Two-sided bounds on the detachment energies of MgCl⁻

MgCl⁻ has a bond of 2.42 Å, with z pointing from Mg to Cl. Ĥ is the Coulomb Hamiltonian of 10 electrons (20 more are frozen) in 8 orbitals: 7σ² 8σ² 3π⁴ 9σ² of Hartree–Fock (RHF) in aug-cc-pVDZ, and the span of their 3 most occupied MP2 natural virtuals. Its rounded integrals define a finite-basis problem, not the continuum one. Energies are in eV, with totals counted from E(RHF) = −659.212 Eh. The Fock levels are 7σ −22.95 (92% on Cl), 8σ −7.79 (91% on Cl), 3π −6.79 (97% on Cl), 9σ −1.43 (96% on Mg), 4π 9.91 (97% on Mg) and 10σ 18.87. Percentages are uncertified weights of orbitals on atoms and, below, of vectors in excitations i → a of the RHF determinant (only the largest are listed).

ψ is the lowest of 328 ¹A₁ states (in C₂v). Bound the vertical detachment energies I₁ ≤ I₂ ≤ …, counted within each symmetry, to ²A₁ and ²B₂ states of MgCl in the same orbitals, with trial spaces of up to n + 1 holes and n particles (1h, 2h1p, …) and sharp floors under higher levels. Bounds are rounded outwards. Widths are taken from the printed bounds; other table entries, intermediate steps and diagnostics use unrounded values.

As exceptions, the intervals for I + ε and comparisons between bounds come from the printed numbers. In the tables, the Ritz value θ₁ is an upper bound, and so is rounded up.

A converged Temple bound fixes ψ's energy at −0.7345. Counted from there, Ritz values θ_j are upper bounds on I_j. Let W be the Gram matrix of their residuals, with W₁₁ = σ₁². Let β_m be level m + 1, rounded down after an untimed diagonalization and proved by a Cholesky factorization, so that I_(m+1) ≥ β_m. If θ_m < β_m, the eigenvalues of the m×m matrix θ_j δ_jk − W_jk/√((β_m − θ_j)(β_m − θ_k)) are lower bounds on I₁ to I_m (Lehmann; Temple for m = 1).

²A₁ has 616 states, beginning with 98% 9σ hole, 91% 8σ hole, 97% 3π 9σ → 4π and 94% 3π 9σ → 4π, and β₁ = 7.13, β₂ = 10.14 and β₃ = 10.70. The bare 9σ hole has θ = 1.425 + 0.735, and 9.0% of its variance is from 2h1p terms; its largest part is 36% 8σ 3π 9σ → 4π 10σ. At 2h1p, θ₁ = 2.062, θ₂ = 7.526, W₁₁ = 22.42, W₂₂ = 10.05 and |W₁₂| = 2.068. Temple gives I₁ ≥ 2.062 − 22.42/(7.13 − 2.062) ≈ −2.37. For m = 2 the diagonal is 2.062 − 22.42/8.078 = −0.71 and 7.526 − 10.05/2.614 = 3.68, and the coupling 2.068/√(8.078×2.614) = 0.450, so I₁ ≥ −0.76 and I₂ ≥ 3.72.
space | size | ms | θ₁ | σ₁ | I₁ ≥ (m = 1) | I₁ ≥ (m = 2) | I₁ ≥ (m = 3) | I₂ without β₁
1h | 3 | 2 | 2.16 | 4.88 | −2.63 | −13.16 | – | [−0.76, 8.53]
2h1p | 26 | 3 | 2.07 | 4.74 | −2.37 | −0.76 | – | [3.72, 7.53]
3h2p | 129 | 4 | 1.477 | 0.887 | 1.337 | 1.385 | −29.738 | [6.62, 7.17]
4h3p | 334 | 13 | 1.472 | 0.665 | 1.393 | 1.420 | 1.423 | [7.076, 7.143]
5h4p | 528 | 36 | 1.4652 | 0.133 | 1.4620 | 1.4630 | 1.4632 | [7.1364, 7.1389]
6h5p | 602 | 43 | 1.4650 | 0.0177 | 1.4649 | 1.4649 | 1.4649 | [7.1386, 7.1388]
At 4h3p, m = 3 is 1.6 times as tight as Temple. At 3h2p, m = 3 is 220 times looser than Temple.

²B₂ has 588 states, beginning with 93% 3π hole, 91% 9σ² → 4π, 89% 8σ 9σ → 4π and 97% 8σ 9σ → 4π, and β₁ = 8.12, β₂ = 11.94 and β₃ = 13.25. The bare 3π hole has θ = 6.791 + 0.735, and 45% of its variance is from 2h1p terms; its largest part is 19% 3π² → 4π. At 3h2p, Temple gives I₁ ≥ 6.255 − 1.526²/(8.12 − 6.255) ≈ 5.00.
space | size | ms | θ₁ | σ₁ | I₁ ≥ (m = 1) | I₁ ≥ (m = 2) | I₁ ≥ (m = 3)
1h | 1 | 1 | 7.53 | 6.05 | −54.18 | – | –
2h1p | 20 | 2 | 6.74 | 3.82 | −3.78 | 1.40 | −24.27
3h2p | 117 | 4 | 6.26 | 1.53 | 5.00 | 3.97 | 2.94
4h3p | 320 | 11 | 6.221 | 0.616 | 6.020 | 6.153 | 6.165
5h4p | 506 | 29 | 6.2133 | 0.139 | 6.2030 | 6.2098 | 6.2104
6h5p | 578 | 38 | 6.2131 | 0.0165 | 6.2128 | 6.2129 | 6.2129
At 4h3p, m = 3 is 3.6 times as tight as Temple. At 3h2p, m = 3 is 2.6 times looser than Temple.

The best bounds, including those from β, compare with Koopmans' theorem (ε is the Fock level, as rounded) as follows, for the distinct tabulated levels enclosed to within 2 eV:
state | largest part | I | width/I | Koopmans' −ε | I + ε
1 ²A₁ | 98% 9σ hole | [1.4649, 1.4650] | 0.0068% | 1.43 | [0.0349, 0.0350]
1 ²B₂ | 93% 3π hole | [6.2129, 6.2131] | 0.0032% | 6.79 | [−0.5771, −0.5769]
2 ²A₁ | 91% 8σ hole | [7.1386, 7.1388] | 0.0028% | 7.79 | [−0.6514, −0.6512]